# Squares built from the electrons' equations of motion: two C–H σ bonds and one unpaired electron of CH₃CH₂···H···OCHO with H1 1.09 Å from C2 and 2.26 Å from O9

The reacting complex CH₃CH₂···H···OCHO, with H1 1.09 Å from C2 and 2.26 Å from O9, in a straight line. Bond lengths in Å: C10–H12 1.10. We keep 5 electrons in 5 atom-centred combinations of ROHF/6-31G orbitals of the doublet, and freeze the other 36. They are 1 = s(H1), 2 = sp(C2→H1), 3 = sp(C10→H12), 4 = s(H12), 5 = p(O9). Only the Coulomb integrals (pp|qq) are kept, and the mean field of the others is included in h. Off-diagonal elements of h that are smaller than 20 millihartree are dropped.

H = Σ h_pq E_pq + ½ Σ (pq|rs) (E_pq E_rs − δ_qr E_ps), where E_pq = a†_p↑ a_q↑ + a†_p↓ a_q↓. It is defined by these rounded integrals, in units of 5 millihartree, with h_pq = h_qp and (pq|rs) = (qp|rs) = (rs|pq). Any others are zero.
h11 = −278, h22 = −268, h33 = −357, h44 = −285, h55 = −350, h12 = −82, h15 = 10, h34 = −84, h35 = −23
(11|11) = 166, (11|22) = 98, (11|33) = 34, (11|44) = 27, (11|55) = 51, (22|22) = 157, (22|33) = 26, (22|44) = 22, (22|55) = 35, (33|33) = 168, (33|44) = 100, (33|55) = 69, (44|44) = 159, (44|55) = 50, (55|55) = 164

Proved bounds are rounded outwards, and the gaps between them come from the printed numbers. Means, estimates and other approximate numbers below are rounded one at a time, so a list of them can miss its exact total in the last digit, and one that shows as zero may just be small. The bounds and gains that are used to compare choices come from unrounded coefficients, so a proof with rounded ones can differ from them. Choices that are combined are tuned again together, so their gains do not simply add.

The aim is to bound the lowest energy E of 5 electrons from below, with one pair of squares for each spin orbital. Write a1 = a_1↑, s1↓ = 2 a†_1↓ a_1↓ − 1, z1 = E_11 − 1, T12 = E_12 + E_21 and |A|² = A†A. In these terms,
H = −1026 + 15 z1 − 8.5 z2 − 44 z3 − 6.5 z4 − 63 z5 − 82 T12 + 10 T15 − 84 T34 − 23 T35 + 83 z1² + 78.5 z2² + 84 z3² + 79.5 z4² + 82 z5² + 98 z1 z2 + 34 z1 z3 + 27 z1 z4 + 51 z1 z5 + 26 z2 z3 + 22 z2 z4 + 35 z2 z5 + 100 z3 z4 + 69 z3 z5 + 50 z4 z5

## A trial state

For an upper bound use a Gutzwiller state ψ. Start from the determinant with these molecular orbitals, given as unnormalized combinations of orbitals 1 to 5:
two electrons in each of (39, 50, 0, 1, −6) and (0, 1, 50, 46, 16)
one up electron in (2, 5, −6, −11, 50)
Expand it in occupations of the original orbitals, and multiply each term by g_p for every doubly occupied p, with g = (0.95, 0.75, 0.95, 0.75, 0.55).
Summing exactly over its determinants gives, after rounding,
⟨z⟩ ≈ (−0.11, 0.11, 0.14, −0.16, 0.02), with the variances (0.41, 0.41, 0.41, 0.41, 0.03)
⟨T12⟩ ≈ 1.96, ⟨T15⟩ ≈ −0.12, ⟨T34⟩ ≈ 1.93, ⟨T35⟩ ≈ 0.30
and E ≤ −1308.67.

## The squares

The commutator [a_p, H] is a sum of hops h_pq a_q, plus a_p times the potential of the other electrons. Take an operator of that form, with adjustable coefficients:
B_p = (φ_p + Δ_p s_p↓) a_p + Σ f_pq a_q, with φ_p = v_p + Σ Λ_pq z_q, and both sums over q ≠ p.
If B_p were exactly [a_p, H − μN], and removing an electron from p and adding one to it each cost a sharp energy w, measured from the chemical potential μ, then w a_p + B_p and w a_p† − B_p† would both annihilate the ground state. Scaling w and B_p together only changes the weight of their squares, so our w needn't be that energy. So let G_p be (|w a_p + B_p|² + |w a_p† − B_p†|²)/4w, plus the same with the spins exchanged. Its terms with six fermion operators cancel, and expanding gives
G_p = w/2 + ½ Σ f_pq (1 − Λ_pq/2w) T_pq + Δ_p (2 z_p² − 1) + (1 + Δ_p/w) φ_p z_p + (Σ f_pq² + Δ_p² + φ_p²)/2w ≥ 0.
We allow an f_pq only where h_pq isn't zero. Then f_pq + f_qp ≈ 2 h_pq would pay for a whole hop, though it is usually best to pay for only part. Each Δ_p takes 2 Δ_p z_p² out of the repulsion, and the constant is least when w² ≈ Σ f_pq² + Δ_p² + v_p². Whatever hopping is left over can still be bounded by filling levels, and whatever repulsion is left over can be dropped, so long as it stays positive.

## Using only each orbital's own repulsion

Begin with every Λ = 0. For charges that add up to zero, the repulsion is at least about 30.88 Σ z², so equal Δ could be at most about 15.4. Tuning all the coefficients numerically, and keeping the best of five attempts after rounding, gives
w1 = 64.9, B1 = (12.7 + 15.4 s1↓) a1 − 60.8 a2 + 13.6 a5
w2 = 44.6, B2 = (−2.5 + 15.6 s2↓) a2 − 41.8 a1
w3 = 79.9, B3 = (−9.6 + 14.4 s3↓) a3 − 74 a4 − 25 a5
w4 = 49.5, B4 = (12.4 + 16.3 s4↓) a4 − 45.9 a3
w5 = 22.5, B5 = (−8.8 + 20.7 s5↓) a5 + 4.7 a1 − 7 a3

Expanded and rounded, without the terms that round to zero, these give
G1 ≈ 50 + 15.7 z1 − 30.4 T12 + 6.8 T15 + 30.8 z1²
G2 ≈ 29.1 − 3.4 z2 − 20.9 T12 + 31.2 z2²
G3 ≈ 65.6 − 11.3 z3 − 37 T34 − 12.5 T35 + 28.8 z3²
G4 ≈ 34 + 16.5 z4 − 23 T34 + 32.6 z4²
G5 ≈ 3.4 − 16.9 z5 + 2.4 T15 − 3.5 T35 + 41.4 z5²

What the unrounded G leave is
H − Σ G ≈ −1208.1 − 0.7 z1 − 5.1 z2 − 32.7 z3 − 23 z4 − 46.1 z5 − 30.7 T12 + 0.9 T15 − 24.1 T34 − 7 T35 + 52.2 z1² + 47.3 z2² + 55.2 z3² + 46.9 z4² + 40.6 z5² + 98 z1 z2 + 34 z1 z3 + 27 z1 z4 + 51 z1 z5 + 26 z2 z3 + 22 z2 z4 + 35 z2 z5 + 100 z3 z4 + 69 z3 z5 + 50 z4 z5
Exact elimination shows that its quadratic part W(z), before rounding, is nonnegative for charges that add up to zero, so we can drop the square W(z − m), with the tuned centre m = (−0.15, 0.04, 0.1, −0.19, 0.2), which has the same sum as z. With the unrounded coefficients, that leaves a constant of at least −1100.93 and a matrix of terms in the E_pq whose eigenvalues, rounded down, are −53.66, −38.45, −37.12, −2.55 and 23.58. Filling the lowest gives E ≥ −1100.93 − 2·53.66 − 2·38.45 − 37.12 = −1322.27.

The lower bound is at most 13.60 below the upper bound. Evaluating each nonnegative part in ψ shows where that slack lies.

| part | slack |
| --- | --- |
| G1 | 1.10 |
| G2 | 1.09 |
| G3 | 1.43 |
| G4 | 1.32 |
| G5 | 2.89 |
| the dropped square W(z − m) | 3.19 |
| the one-electron part, above its minimum | 2.57 |
| rounding of the total and of the rows above | 0.01 |

## Adding the other orbitals' charges

The Δ are limited by the patterns of charges on which W nearly vanishes, and it is smallest on about (1.0, −0.9, 0.0, 0.1, −0.2). These squares make each charge fluctuate, but say nothing about how different charges are correlated, so the bound acts as if they fluctuated together in the cheapest way. A term Λ_pq lets G_p limit the covariance of z_p and z_q, so it should help most where the covariance that the bound assumes is furthest from that in ψ. The table has every pair. The last column is the gain from allowing that pair's two Λ (computed, allowing several squares for each orbital, and not proved).

| pair | covariance that the bound assumes | in ψ | gain |
| --- | --- | --- | --- |
| 1–2 | −0.34 | −0.41 | 0.69 |
| 1–3 | −0.07 | 0.00 | 0.02 |
| 1–4 | 0.11 | 0.00 | 0.05 |
| 1–5 | −0.06 | 0.00 | 0.28 |
| 2–3 | 0.11 | 0.00 | 0.05 |
| 2–4 | −0.14 | 0.00 | 0.10 |
| 2–5 | 0.05 | 0.00 | 0.18 |
| 3–4 | −0.36 | −0.40 | 1.04 |
| 3–5 | −0.09 | −0.01 | 0.46 |
| 4–5 | 0.07 | −0.01 | 0.51 |

A pair can help with others though not alone, so we start from all those in the table, and leave out each in turn, smallest gain first, if 90% of their combined gain remains. With several squares still allowed, all the pairs in the table would together gain about 3.16, and 1–2, 1–5, 2–4, 3–4 and 4–5 alone give 3.04 of that. Tuning again as before, with just one G for each orbital, gives
w1 = 95.3, B1 = (17.3 + 31.2 s1↓ + 17 z2 + 4.7 z5) a1 − 81.1 a2 + 16.7 a5
w2 = 70.2, B2 = (2 + 41.2 s2↓ + 49.2 z1 − z4) a2 − 42.5 a1
w3 = 103, B3 = (−11.3 + 23.1 s3↓ + 7.3 z4) a3 − 92.5 a4 − 30.3 a5
w4 = 59.3, B4 = (17.4 + 25.2 s4↓ + 3.6 z2 + 19.6 z3 − 13.7 z5) a4 − 46.5 a3
w5 = 20.8, B5 = (−7.7 + 19.5 s5↓ + 0.4 z1 + 1.1 z4) a5 + 3.7 a1 − 6.1 a3

Expanded and rounded, without the terms that round to zero, these give
G1 ≈ 59.1 + 23 z1 + 3.1 z2 + 0.9 z5 − 36.9 T12 + 8.1 T15 + 62.4 z1² + 1.5 z2² + 0.1 z5² + 22.6 z1 z2 + 6.2 z1 z5 + 0.8 z2 z5
G2 ≈ 18.9 + 1.4 z1 + 3.2 z2 − 13.8 T12 + 17.2 z1² + 82.4 z2² + 78.1 z1 z2 − 0.7 z1 z4 − 1.6 z2 z4
G3 ≈ 77.6 − 13.8 z3 − 0.8 z4 − 44.6 T34 − 15.2 T35 + 46.2 z3² + 0.3 z4² + 8.9 z3 z4
G4 ≈ 30.6 + 1.1 z2 + 5.8 z3 + 24.8 z4 − 4 z5 − 19.4 T34 + 0.1 z2² + 3.2 z3² + 50.4 z4² + 1.6 z5² + 1.2 z2 z3 + 5.1 z2 z4 − 0.8 z2 z5 + 27.9 z3 z4 − 4.5 z3 z5 − 19.5 z4 z5
G5 ≈ 2.7 − 0.1 z1 − 0.4 z4 − 14.9 z5 + 1.8 T15 − 3.1 T35 + 39 z5² + 0.8 z1 z5 + 2.1 z4 z5

What the unrounded G leave is
H − Σ G ≈ −1214.9 − 9.2 z1 − 15.8 z2 − 35.9 z3 − 30.1 z4 − 44.9 z5 − 31.3 T12 − 20 T34 − 4.8 T35 + 3.4 z1² − 5.5 z2² + 34.6 z3² + 28.8 z4² + 41.3 z5² − 2.6 z1 z2 + 34 z1 z3 + 27.7 z1 z4 + 44 z1 z5 + 24.8 z2 z3 + 18.5 z2 z4 + 35 z2 z5 + 63.1 z3 z4 + 73.5 z3 z5 + 67.4 z4 z5
Exact elimination shows that its quadratic part W(z), before rounding, is nonnegative for charges that add up to zero, so we can drop the square W(z − m), with the tuned centre m = (−0.15, 0.05, 0.1, −0.2, 0.2), which has the same sum as z. With the unrounded coefficients, that leaves a constant of at least −1105.85 and a matrix of terms in the E_pq whose eigenvalues, rounded down, are −49.43, −38.38, −38.34, −7.41 and 24.49. Filling the lowest gives E ≥ −1105.85 − 2·49.43 − 2·38.38 − 38.34 = −1319.81.

The lower bound is at most 11.14 below the upper bound. Evaluating each nonnegative part in ψ shows where that slack lies.

| part | slack |
| --- | --- |
| G1 | 1.30 |
| G2 | 1.41 |
| G3 | 1.63 |
| G4 | 1.98 |
| G5 | 2.44 |
| the dropped square W(z − m) | 0.36 |
| the one-electron part, above its minimum | 2.01 |
| rounding of the total and of the rows above | 0.01 |

## Result

So −1319.81 ≤ E ≤ −1308.67 is proved for this Hamiltonian. The window is 11.14 wide (about 56 millihartree). Diagonalizing in floating point gives E ≈ −1308.81, which isn't part of the proof.

# The same method for 5 electrons in 5 orbitals of CH₃CH₂···H···OCHO with H1 1.32 Å from C2 and 1.20 Å from O9

The reacting complex CH₃CH₂···H···OCHO, with H1 1.32 Å from C2 and 1.20 Å from O9, in a straight line. Bond lengths in Å: C10–H12 1.10. We keep 5 electrons in 5 atom-centred combinations of ROHF/6-31G orbitals of the doublet, and freeze the other 36. They are 1 = s(H1), 2 = sp(O9→H1), 3 = sp(C10→H12), 4 = s(H12), 5 = sp(C2). Only the Coulomb integrals (pp|qq) are kept, and the mean field of the others is included in h. Off-diagonal elements of h that are smaller than 20 millihartree are dropped.

H = Σ h_pq E_pq + ½ Σ (pq|rs) (E_pq E_rs − δ_qr E_ps), where E_pq = a†_p↑ a_q↑ + a†_p↓ a_q↓. It is defined by these rounded integrals, in units of 5 millihartree, with h_pq = h_qp and (pq|rs) = (qp|rs) = (rs|pq). Any others are zero.
h11 = −325, h22 = −435, h33 = −375, h44 = −295, h55 = −259, h12 = −63, h14 = −7, h15 = −65, h23 = 26, h25 = 6, h34 = −83
(11|11) = 174, (11|22) = 95, (11|33) = 45, (11|44) = 34, (11|55) = 86, (22|22) = 180, (22|33) = 68, (22|44) = 49, (22|55) = 50, (33|33) = 168, (33|44) = 100, (33|55) = 32, (44|44) = 160, (44|55) = 25, (55|55) = 131

The aim is to bound the lowest energy E of 5 electrons from below, with one pair of squares for each spin orbital. Write a1 = a_1↑, s1↓ = 2 a†_1↓ a_1↓ − 1, z1 = E_11 − 1, T12 = E_12 + E_21 and |A|² = A†A. In these terms,
H = −1105 + 22 z1 − 83 z2 − 46 z3 − 7 z4 − 0.5 z5 − 63 T12 − 7 T14 − 65 T15 + 26 T23 + 6 T25 − 83 T34 + 87 z1² + 90 z2² + 84 z3² + 80 z4² + 65.5 z5² + 95 z1 z2 + 45 z1 z3 + 34 z1 z4 + 86 z1 z5 + 68 z2 z3 + 49 z2 z4 + 50 z2 z5 + 100 z3 z4 + 32 z3 z5 + 25 z4 z5

## A trial state

For an upper bound use a Gutzwiller state ψ. Start from the determinant with these molecular orbitals, given as unnormalized combinations of orbitals 1 to 5:
two electrons in each of (31, 50, −3, 2, 23) and (5, −5, 50, 46, 6)
one up electron in (16, −33, −4, −8, 50)
Expand it in occupations of the original orbitals, and multiply each term by g_p for every doubly occupied p, with g = (0.95, 0.65, 0.9, 0.75, 0.65).
Summing exactly over its determinants gives, after rounding,
⟨z⟩ ≈ (−0.25, 0.36, 0.13, −0.14, −0.10), with the variances (0.42, 0.31, 0.40, 0.40, 0.24)
⟨T12⟩ ≈ 1.41, ⟨T14⟩ ≈ 0.21, ⟨T15⟩ ≈ 1.18, ⟨T23⟩ ≈ −0.30, ⟨T25⟩ ≈ 0.13, ⟨T34⟩ ≈ 1.92
and E ≤ −1402.18.

## Using only each orbital's own repulsion

Begin with every Λ = 0. For charges that add up to zero, the repulsion is at least about 29.3 Σ z², so equal Δ could be at most about 14.7. Tuning all the coefficients numerically, and keeping the best of five attempts after rounding, gives
w1 = 61.3, B1 = (16.8 + 14.5 s1↓) a1 − 40.2 a2 − 7.7 a4 − 41.1 a5
w2 = 28.4, B2 = (−17.5 + 17.8 s2↓) a2 − 18.6 a1 + 8.2 a3 − 1.6 a5
w3 = 54.5, B3 = (−7.3 + 11.9 s3↓) a3 + 15.7 a2 − 50.5 a4
w4 = 61.5, B4 = (13.5 + 19.5 s4↓) a4 − 7.7 a1 − 56.9 a3
w5 = 17.9, B5 = (3.1 + 13.2 s5↓) a5 − 12 a1 − a2

Expanded and rounded, without the terms that round to zero, these give
G1 ≈ 47.6 + 20.8 z1 − 20.1 T12 − 3.9 T14 − 20.6 T15 + 29 z1²
G2 ≈ 14.7 − 28.5 z2 − 9.3 T12 + 4.1 T23 − 0.8 T25 + 35.6 z2²
G3 ≈ 42.8 − 8.9 z3 + 7.9 T23 − 25.3 T34 + 23.8 z3²
G4 ≈ 42.6 + 17.8 z4 − 3.9 T14 − 28.5 T34 + 39 z4²
G5 ≈ 4.9 + 5.4 z5 − 6 T15 − 0.5 T25 + 26.4 z5²

What the unrounded G leave is
H − Σ G ≈ −1257.7 + 1.2 z1 − 54.5 z2 − 37.1 z3 − 24.8 z4 − 5.9 z5 − 33.6 T12 + 0.7 T14 − 38.5 T15 + 14.1 T23 + 7.3 T25 − 29.3 T34 + 58 z1² + 54.4 z2² + 60.2 z3² + 41 z4² + 39.1 z5² + 95 z1 z2 + 45 z1 z3 + 34 z1 z4 + 86 z1 z5 + 68 z2 z3 + 49 z2 z4 + 50 z2 z5 + 100 z3 z4 + 32 z3 z5 + 25 z4 z5
Exact elimination shows that its quadratic part W(z), before rounding, is nonnegative for charges that add up to zero, so we can drop the square W(z − m), with the tuned centre m = (−0.22, 0.38, 0.11, −0.17, −0.1), which has the same sum as z. With the unrounded coefficients, that leaves a constant of at least −1161.62 and a matrix of terms in the E_pq whose eigenvalues, rounded down, are −68.44, −50.46, −32.6, 7.04 and 45.32. Filling the lowest gives E ≥ −1161.62 − 2·68.44 − 2·50.46 − 32.6 = −1432.02.

The lower bound is at most 29.84 below the upper bound.

| part | slack |
| --- | --- |
| G1 | 2.82 |
| G2 | 5.77 |
| G3 | 0.79 |
| G4 | 1.07 |
| G5 | 3.87 |
| the dropped square W(z − m) | 10.89 |
| the one-electron part, above its minimum | 4.64 |
| rounding of the total and of the rows above | −0.01 |

## Adding the other orbitals' charges

The Δ are limited by the patterns of charges on which W nearly vanishes, and it is smallest on about (0.2, −0.2, 1.0, −1.0, 0.0). The table has every pair. The last column is the gain from allowing that pair's two Λ (computed, allowing several squares for each orbital, and not proved).

| pair | covariance that the bound assumes | in ψ | gain |
| --- | --- | --- | --- |
| 1–2 | −0.24 | −0.24 | 2.89 |
| 1–3 | 0.22 | 0.00 | 0.43 |
| 1–4 | −0.13 | −0.01 | 0.16 |
| 1–5 | −0.21 | −0.17 | 2.32 |
| 2–3 | −0.17 | −0.01 | 0.66 |
| 2–4 | 0.11 | 0.00 | 0.40 |
| 2–5 | 0.13 | −0.07 | 2.59 |
| 3–4 | −0.35 | −0.39 | 0.47 |
| 3–5 | −0.09 | 0.00 | 0.19 |
| 4–5 | 0.03 | 0.00 | 0.04 |

A pair can help with others though not alone, so we start from all those in the table, and leave out each in turn, smallest gain first, if 90% of their combined gain remains. With several squares still allowed, all the pairs in the table would together gain about 6.11, and 1–2, 2–3, 2–5 and 3–4 alone give 5.59 of that. Tuning again as before, with just one G for each orbital, gives
w1 = 80.9, B1 = (21.9 + 20.9 s1↓ + 2.4 z2) a1 − 51.9 a2 − 8.2 a4 − 54.5 a5
w2 = 24.8, B2 = (−20.8 + 14.7 s2↓ − 7.4 z1 + 6.1 z3 − 23.7 z5) a2 − 18.5 a1 + 5.6 a3 − 2.1 a5
w3 = 104.6, B3 = (−9.4 + 32.8 s3↓ − 3.2 z2 + 23.9 z4) a3 + 27.2 a2 − 86.4 a4
w4 = 88.1, B4 = (17.8 + 43.6 s4↓ + 50.7 z3) a4 − 8.9 a1 − 58.4 a3
w5 = 13, B5 = (4.1 + 9.5 s5↓ − 4 z2) a5 − 8.8 a1 − 0.9 a2

Expanded and rounded, without the terms that round to zero, these give
G1 ≈ 60.6 + 27.6 z1 + 0.6 z2 − 25.6 T12 − 4.1 T14 − 27.3 T15 + 41.8 z1² + 3 z1 z2
G2 ≈ 18.4 + 6.2 z1 − 33.1 z2 − 5.1 z3 + 19.9 z5 − 10.6 T12 + 2.5 T23 − 1.6 T25 + 1.1 z1² + 29.4 z2² + 0.8 z3² + 11.3 z5² − 11.8 z1 z2 − 1.8 z1 z3 + 7.1 z1 z5 + 9.7 z2 z3 − 37.7 z2 z5 − 5.8 z3 z5
G3 ≈ 64.3 + 0.3 z2 − 12.3 z3 − 2.1 z4 + 13.8 T23 − 38.3 T34 + 65.6 z3² + 2.7 z4² − 4.2 z2 z3 − 0.7 z2 z4 + 31.4 z3 z4
G4 ≈ 32.8 + 10.2 z3 + 26.6 z4 − 4.5 T14 − 20.8 T34 + 14.6 z3² + 87.2 z4² + 75.8 z3 z4
G5 ≈ 4.1 − 1.3 z2 + 7.1 z5 − 4.4 T15 − 0.5 T25 + 0.6 z2² + 19 z5² − 6.9 z2 z5

What the unrounded G leave is
H − Σ G ≈ −1285.3 − 11.8 z1 − 49.5 z2 − 38.8 z3 − 31.5 z4 − 27.5 z5 − 26.8 T12 + 1.6 T14 − 33.4 T15 + 9.7 T23 + 8.1 T25 − 23.9 T34 + 44.1 z1² + 59.9 z2² + 3.1 z3² − 9.9 z4² + 35.2 z5² + 103.8 z1 z2 + 46.8 z1 z3 + 34 z1 z4 + 78.9 z1 z5 + 62.5 z2 z3 + 49.7 z2 z4 + 94.7 z2 z5 − 7.2 z3 z4 + 37.8 z3 z5 + 25 z4 z5
Exact elimination shows that its quadratic part W(z), before rounding, is nonnegative for charges that add up to zero, so we can drop the square W(z − m), with the tuned centre m = (−0.22, 0.4, 0.11, −0.18, −0.11), which has the same sum as z. With the unrounded coefficients, that leaves a constant of at least −1188.73 and a matrix of terms in the E_pq whose eigenvalues, rounded down, are −57.83, −44.45, −33.17, 2.04 and 36.79. Filling the lowest gives E ≥ −1188.73 − 2·57.83 − 2·44.45 − 33.17 = −1426.46.

The lower bound is at most 24.28 below the upper bound.

| part | slack |
| --- | --- |
| G1 | 3.85 |
| G2 | 10.17 |
| G3 | 1.29 |
| G4 | 1.50 |
| G5 | 3.44 |
| the dropped square W(z − m) | 0.27 |
| the one-electron part, above its minimum | 3.77 |
| rounding of the total and of the rows above | −0.01 |

## Result

So −1426.46 ≤ E ≤ −1402.18 is proved for this Hamiltonian. The window is 24.28 wide (about 121 millihartree). Diagonalizing in floating point gives E ≈ −1402.48, which isn't part of the proof.

# The same method for 5 electrons in 5 orbitals of CH₃CH₂···H···OCHO with H1 1.79 Å from C2 and 1.01 Å from O9

The reacting complex CH₃CH₂···H···OCHO, with H1 1.79 Å from C2 and 1.01 Å from O9, in a straight line. Bond lengths in Å: C10–H12 1.10. We keep 5 electrons in 5 atom-centred combinations of ROHF/6-31G orbitals of the doublet, and freeze the other 36. They are 1 = s(H1), 2 = sp(O9→H1), 3 = sp(C10→H12), 4 = s(H12), 5 = sp(C2). Only the Coulomb integrals (pp|qq) are kept, and the mean field of the others is included in h. Off-diagonal elements of h that are smaller than 20 millihartree are dropped.

H = Σ h_pq E_pq + ½ Σ (pq|rs) (E_pq E_rs − δ_qr E_ps), where E_pq = a†_p↑ a_q↑ + a†_p↓ a_q↓. It is defined by these rounded integrals, in units of 5 millihartree, with h_pq = h_qp and (pq|rs) = (qp|rs) = (rs|pq). Any others are zero.
h11 = −344, h22 = −480, h33 = −370, h44 = −292, h55 = −244, h12 = −90, h14 = −10, h15 = −39, h23 = 21, h24 = −5, h25 = 10, h34 = −83
(11|11) = 166, (11|22) = 109, (11|33) = 47, (11|44) = 36, (11|55) = 70, (22|22) = 209, (22|33) = 65, (22|44) = 47, (22|55) = 46, (33|33) = 168, (33|44) = 100, (33|55) = 30, (44|44) = 160, (44|55) = 24, (55|55) = 121

The aim is to bound the lowest energy E of 5 electrons from below, with one pair of squares for each spin orbital. Write a1 = a_1↑, s1↓ = 2 a†_1↓ a_1↓ − 1, z1 = E_11 − 1, T12 = E_12 + E_21 and |A|² = A†A. In these terms,
H = −1156 + z1 − 108.5 z2 − 44 z3 − 5 z4 − 13.5 z5 − 90 T12 − 10 T14 − 39 T15 + 21 T23 − 5 T24 + 10 T25 − 83 T34 + 83 z1² + 104.5 z2² + 84 z3² + 80 z4² + 60.5 z5² + 109 z1 z2 + 47 z1 z3 + 36 z1 z4 + 70 z1 z5 + 65 z2 z3 + 47 z2 z4 + 46 z2 z5 + 100 z3 z4 + 30 z3 z5 + 24 z4 z5

## A trial state

For an upper bound use a Gutzwiller state ψ. Start from the determinant with these molecular orbitals, given as unnormalized combinations of orbitals 1 to 5:
two electrons in each of (28, 50, −3, 2, 7) and (4, −2, 50, 45, 2)
one up electron in (10, −13, −1, −2, 50)
Expand it in occupations of the original orbitals, and multiply each term by g_p for every doubly occupied p, with g = (0.95, 0.75, 0.9, 0.8, 0.6).
Summing exactly over its determinants gives, after rounding,
⟨z⟩ ≈ (−0.35, 0.41, 0.14, −0.14, −0.07), with the variances (0.39, 0.36, 0.41, 0.41, 0.08)
⟨T12⟩ ≈ 1.72, ⟨T14⟩ ≈ 0.23, ⟨T15⟩ ≈ 0.55, ⟨T23⟩ ≈ −0.24, ⟨T24⟩ ≈ 0.08, ⟨T25⟩ ≈ −0.13, ⟨T34⟩ ≈ 1.94
and E ≤ −1477.07.

## Using only each orbital's own repulsion

Begin with every Λ = 0. For charges that add up to zero, the repulsion is at least about 29.89 Σ z², so equal Δ could be at most about 14.9. Tuning all the coefficients numerically, and keeping the best of five attempts after rounding, gives
w1 = 47.3, B1 = (14.6 + 11.3 s1↓) a1 − 38.7 a2 − 6.6 a4 − 21 a5
w2 = 61.6, B2 = (−33.6 + 23.8 s2↓) a2 − 50.3 a1 + 12.7 a3 − 2.3 a4 + 4.7 a5
w3 = 48.6, B3 = (−7.1 + 10.7 s3↓) a3 + 10.1 a2 − 45.9 a4
w4 = 83.9, B4 = (17.1 + 20.4 s4↓) a4 − 11.6 a1 − 3.2 a2 − 79.3 a3
w5 = 16.2, B5 = (3.1 + 14.5 s5↓) a5 − 7.2 a1 + 1.2 a2

Expanded and rounded, without the terms that round to zero, these give
G1 ≈ 36.9 + 18.1 z1 − 19.4 T12 − 3.3 T14 − 10.5 T15 + 22.6 z1²
G2 ≈ 42.8 − 46.6 z2 − 25.2 T12 + 6.4 T23 − 1.2 T24 + 2.4 T25 + 47.6 z2²
G3 ≈ 38 − 8.7 z3 + 5.1 T23 − 23 T34 + 21.4 z3²
G4 ≈ 64.1 + 21.3 z4 − 5.8 T14 − 1.6 T24 − 39.7 T34 + 40.8 z4²
G5 ≈ 2 + 5.9 z5 − 3.6 T15 + 0.6 T25 + 29 z5²

What the unrounded G leave is
H − Σ G ≈ −1339.9 − 17.1 z1 − 61.9 z2 − 35.3 z3 − 26.3 z4 − 19.4 z5 − 45.5 T12 − 0.9 T14 − 24.9 T15 + 9.6 T23 − 2.3 T24 + 7.1 T25 − 20.4 T34 + 60.4 z1² + 56.9 z2² + 62.6 z3² + 39.2 z4² + 31.5 z5² + 109 z1 z2 + 47 z1 z3 + 36 z1 z4 + 70 z1 z5 + 65 z2 z3 + 47 z2 z4 + 46 z2 z5 + 100 z3 z4 + 30 z3 z5 + 24 z4 z5
Exact elimination shows that its quadratic part W(z), before rounding, is nonnegative for charges that add up to zero, so we can drop the square W(z − m), with the tuned centre m = (−0.25, 0.39, 0.12, −0.16, −0.1), which has the same sum as z. With the unrounded coefficients, that leaves a constant of at least −1210.06 and a matrix of terms in the E_pq whose eigenvalues, rounded down, are −82.02, −43.66, −34.89, −1.74 and 30.23. Filling the lowest gives E ≥ −1210.06 − 2·82.02 − 2·43.66 − 34.89 = −1496.31.

The lower bound is at most 19.24 below the upper bound.

| part | slack |
| --- | --- |
| G1 | 2.35 |
| G2 | 3.61 |
| G3 | 0.37 |
| G4 | 0.49 |
| G5 | 1.90 |
| the dropped square W(z − m) | 6.75 |
| the one-electron part, above its minimum | 3.77 |

## Adding the other orbitals' charges

The Δ are limited by the patterns of charges on which W nearly vanishes, and it is smallest on about (0.1, 0.0, −0.9, 1.0, −0.2). The table has every pair. The last column is the gain from allowing that pair's two Λ (computed, allowing several squares for each orbital, and not proved).

| pair | covariance that the bound assumes | in ψ | gain |
| --- | --- | --- | --- |
| 1–2 | −0.30 | −0.33 | 2.43 |
| 1–3 | 0.24 | 0.00 | 0.60 |
| 1–4 | −0.17 | −0.01 | 0.29 |
| 1–5 | −0.12 | −0.05 | 1.12 |
| 2–3 | −0.22 | −0.01 | 0.77 |
| 2–4 | 0.16 | 0.00 | 0.46 |
| 2–5 | 0.10 | −0.02 | 1.95 |
| 3–4 | −0.37 | −0.41 | 0.08 |
| 3–5 | −0.04 | 0.00 | 0.09 |
| 4–5 | 0.00 | 0.00 | 0.00 |

A pair can help with others though not alone, so we start from all those in the table, and leave out each in turn, smallest gain first, if 90% of their combined gain remains. With several squares still allowed, all the pairs in the table would together gain about 5.23, and 1–2, 1–3, 2–3 and 2–5 alone give 4.77 of that. Tuning again as before, with just one G for each orbital, gives
w1 = 80, B1 = (23.5 + 23.5 s1↓ + 7.8 z2 − 0.5 z3) a1 − 62.3 a2 − 10.3 a4 − 33.4 a5
w2 = 82, B2 = (−39.8 + 45.2 s2↓ + 43.1 z1 + 3.2 z3 + 8.6 z5) a2 − 49.3 a1 + 14.9 a3 − 2.8 a4 + 7.3 a5
w3 = 70.9, B3 = (−12.4 + 16.1 s3↓ + 4.1 z1 + 7.2 z2) a3 + 12.5 a2 − 67.2 a4
w4 = 66.7, B4 = (13.9 + 15.7 s4↓) a4 − 8.6 a1 − 2.3 a2 − 63.3 a3
w5 = 7.4, B5 = (2.3 + 6.6 s5↓ − 2.6 z2) a5 − 3.1 a1 + 0.8 a2

Expanded and rounded, without the terms that round to zero, these give
G1 ≈ 55.3 + 30.4 z1 + 2.3 z2 − 0.1 z3 − 29.6 T12 − 5.2 T14 − 16.7 T15 + 47 z1² + 0.4 z2² + 10.1 z1 z2 − 0.6 z1 z3
G2 ≈ 34.5 − 20.9 z1 − 61.7 z2 − 1.6 z3 − 4.2 z5 − 18.2 T12 + 7.3 T23 − 1.4 T24 + 3.5 T25 + 11.3 z1² + 90.4 z2² + 0.1 z3² + 0.5 z5² + 66.9 z1 z2 + 1.7 z1 z3 + 4.5 z1 z5 + 5 z2 z3 + 13.3 z2 z5 + 0.3 z3 z5
G3 ≈ 55.2 − 0.7 z1 − 1.3 z2 − 15.2 z3 + 5.9 T23 − 33.6 T34 + 0.1 z1² + 0.4 z2² + 32.2 z3² + 0.4 z1 z2 + 5 z1 z3 + 8.8 z2 z3
G4 ≈ 51.6 + 17.2 z4 − 4.3 T14 − 1.2 T24 − 31.7 T34 + 31.4 z4²
G5 ≈ 1.1 − 0.8 z2 + 4.4 z5 − 1.6 T15 + 0.5 T25 + 0.5 z2² + 13.2 z5² − 4.9 z2 z5

What the unrounded G leave is
H − Σ G ≈ −1353.6 − 7.8 z1 − 47 z2 − 27.1 z3 − 22.2 z4 − 13.7 z5 − 42.2 T12 − 0.6 T14 − 20.8 T15 + 7.8 T23 − 2.5 T24 + 6.1 T25 − 17.8 T34 + 24.6 z1² + 12.9 z2² + 51.7 z3² + 48.6 z4² + 46.8 z5² + 31.6 z1 z2 + 40.9 z1 z3 + 36 z1 z4 + 65.5 z1 z5 + 51.2 z2 z3 + 47 z2 z4 + 37.6 z2 z5 + 100 z3 z4 + 29.7 z3 z5 + 24 z4 z5
Exact elimination shows that its quadratic part W(z), before rounding, is nonnegative for charges that add up to zero, so we can drop the square W(z − m), with the tuned centre m = (−0.26, 0.41, 0.12, −0.17, −0.1), which has the same sum as z. With the unrounded coefficients, that leaves a constant of at least −1220.26 and a matrix of terms in the E_pq whose eigenvalues, rounded down, are −80.01, −39.84, −33.25, −3.55 and 22.43. Filling the lowest gives E ≥ −1220.26 − 2·80.01 − 2·39.84 − 33.25 = −1493.21.

The lower bound is at most 16.14 below the upper bound.

| part | slack |
| --- | --- |
| G1 | 3.79 |
| G2 | 4.20 |
| G3 | 0.45 |
| G4 | 0.34 |
| G5 | 1.10 |
| the dropped square W(z − m) | 3.36 |
| the one-electron part, above its minimum | 2.90 |

## Result

So −1493.21 ≤ E ≤ −1477.07 is proved for this Hamiltonian. The window is 16.14 wide (about 81 millihartree). Diagonalizing in floating point gives E ≈ −1477.35, which isn't part of the proof.